Sums of squares for a spin-½ chain with YXY, XZ, ZX and X terms

Each site n ∈ ℤ has a spin ½, with Pauli matrices Xₙ, Yₙ, Zₙ, and

H = Σₙ [YₙXₙ₊₁Yₙ₊₂ + 0.5 (XₙZₙ₊₁ + ZₙXₙ₊₁) + Xₙ].

Bound the ground-state energy per site, e, by writing H as a constant plus squares.

Bounds are rounded outwards (lower ones down, upper ones up), but values after ≈ are rounded to the nearest. Gaps come from the printed numbers.

Term by term, e ≥ −3. Anticommuting terms do better, with a term shared among its translates where that helps: (Y₁X₂Y₃ + 0.5Z₁X₂ + X₁)² = 2.25 and (0.25X₁Z₂ + 0.25X₂Z₃)² = 0.125, so e ≥ −1.5 − √0.125 ≥ −1.854.

A square A†A has a nonnegative mean, and a Pauli string's lies in [−1, 1]. Write ≃ for equality once summed over translates.
A = 12 + 7X₃ + 4X₂Z₃ + 3Z₃X₄ − X₁X₃ + 3Y₁X₂Y₃ + 4Y₃X₄Y₅ has A†A = 244 − 14X₁ + 168X₃ + 96X₂Z₃ + 72Z₃X₄ − 24X₁X₃ + 24X₂X₄ + 72Y₁X₂Y₃ + 6Z₁X₂Z₃ + 96Y₃X₄Y₅ + 24Y₁X₂X₄Y₅ ≃ 244 + 154X₁ + 96X₁Z₂ + 72Z₁X₂ + 168Y₁X₂Y₃ + 6Z₁X₂Z₃ + 24Y₁X₂X₄Y₅.
B = Y₃ + Y₁X₂ + X₁Y₃ − iY₁X₂Y₃ + iY₃X₄Y₅ has B†B = 5 + 2X₁ + 2Z₁X₂ + 2Y₁X₂Y₃ − 2Y₁X₂X₄Y₅.
The summand of H is then ≃ (1/192) A†A + (1/16) B†B − 19/12 + (7/96) X₁ − (1/32) Z₁X₂Z₃, so e ≥ −19/12 − 7/96 − 1/32 = −27/16 ≈ −1.6875.

Matrix-product states of bond dimension χ give e ≤ −1.410 (χ = 2), −1.492 (χ = 4) and −1.493 (χ = 8 to 32). From its unrounded means, the best has ⟨A†A⟩ = 7.6 and ⟨B†B⟩ = 1.68. With their weights these contribute 0.040 + 0.105 = 0.145 to its excess of about 0.195 over −27/16, and the leftover strings the rest. The best product state found has −1.299, which puts the correlation energy at about 0.194. Gaps to −1.493 below are fractions of that.

A semidefinite program finds the best squares built from all strings, of limited length, in a window of sites, with leftover terms of H bounded by their size:

most factors | most sites spanned | window | strings | e ≥ | gap | time
1 | 1 | 4 | 13 | −2.372 | 453% | 0.02 s
1 | 1 | 12 | 37 | −2.368 | 451% | 0.04 s
2 | 2 | 4 | 40 | −1.598 | 54% | 0.04 s
2 | 2 | 10 | 112 | −1.532 | 20% | 0.5 s
2 | 3 | 6 | 100 | −1.530 | 19% | 0.3 s
3 | 3 | 4 | 112 | −1.582 | 46% | 0.2 s
3 | 3 | 6 | 208 | −1.519 | 13% | 3 s
2 | 3 | 10 | 184 | −1.513 | 10% | 2 s

So −1.513 ≤ e ≤ −1.493. The lower bound comes from the row (2, 3, 10), by a separate certificate that is not printed. The row (2, 3, 6) falls from −1.530 to −1.536 when the squares may not use Yₙ anywhere, −1.535 without Zₙ, −1.533 without YₙYₙ₊₁, −1.533 without YₙZₙ₊₁, −1.533 without ZₙYₙ₊₁, −1.533 without XₙXₙ₊₁, −1.533 without XₙYₙ₊₁ and −1.533 without YₙXₙ₊₁. Other strings, which it uses no more than these, were not tested.

uncertified mean | best row's optimum | trial state
YₙXₙ₊₁Yₙ₊₂ | −0.433 | −0.349
XₙZₙ₊₁ | −0.377 | −0.398
ZₙXₙ₊₁ | −0.377 | −0.398
Xₙ | −0.702 | −0.746
ZₙXₙ₊₁Zₙ₊₂ | 0.040 | −0.002
YₙXₙ₊₁Xₙ₊₃Yₙ₊₄ | 0.308 | 0.167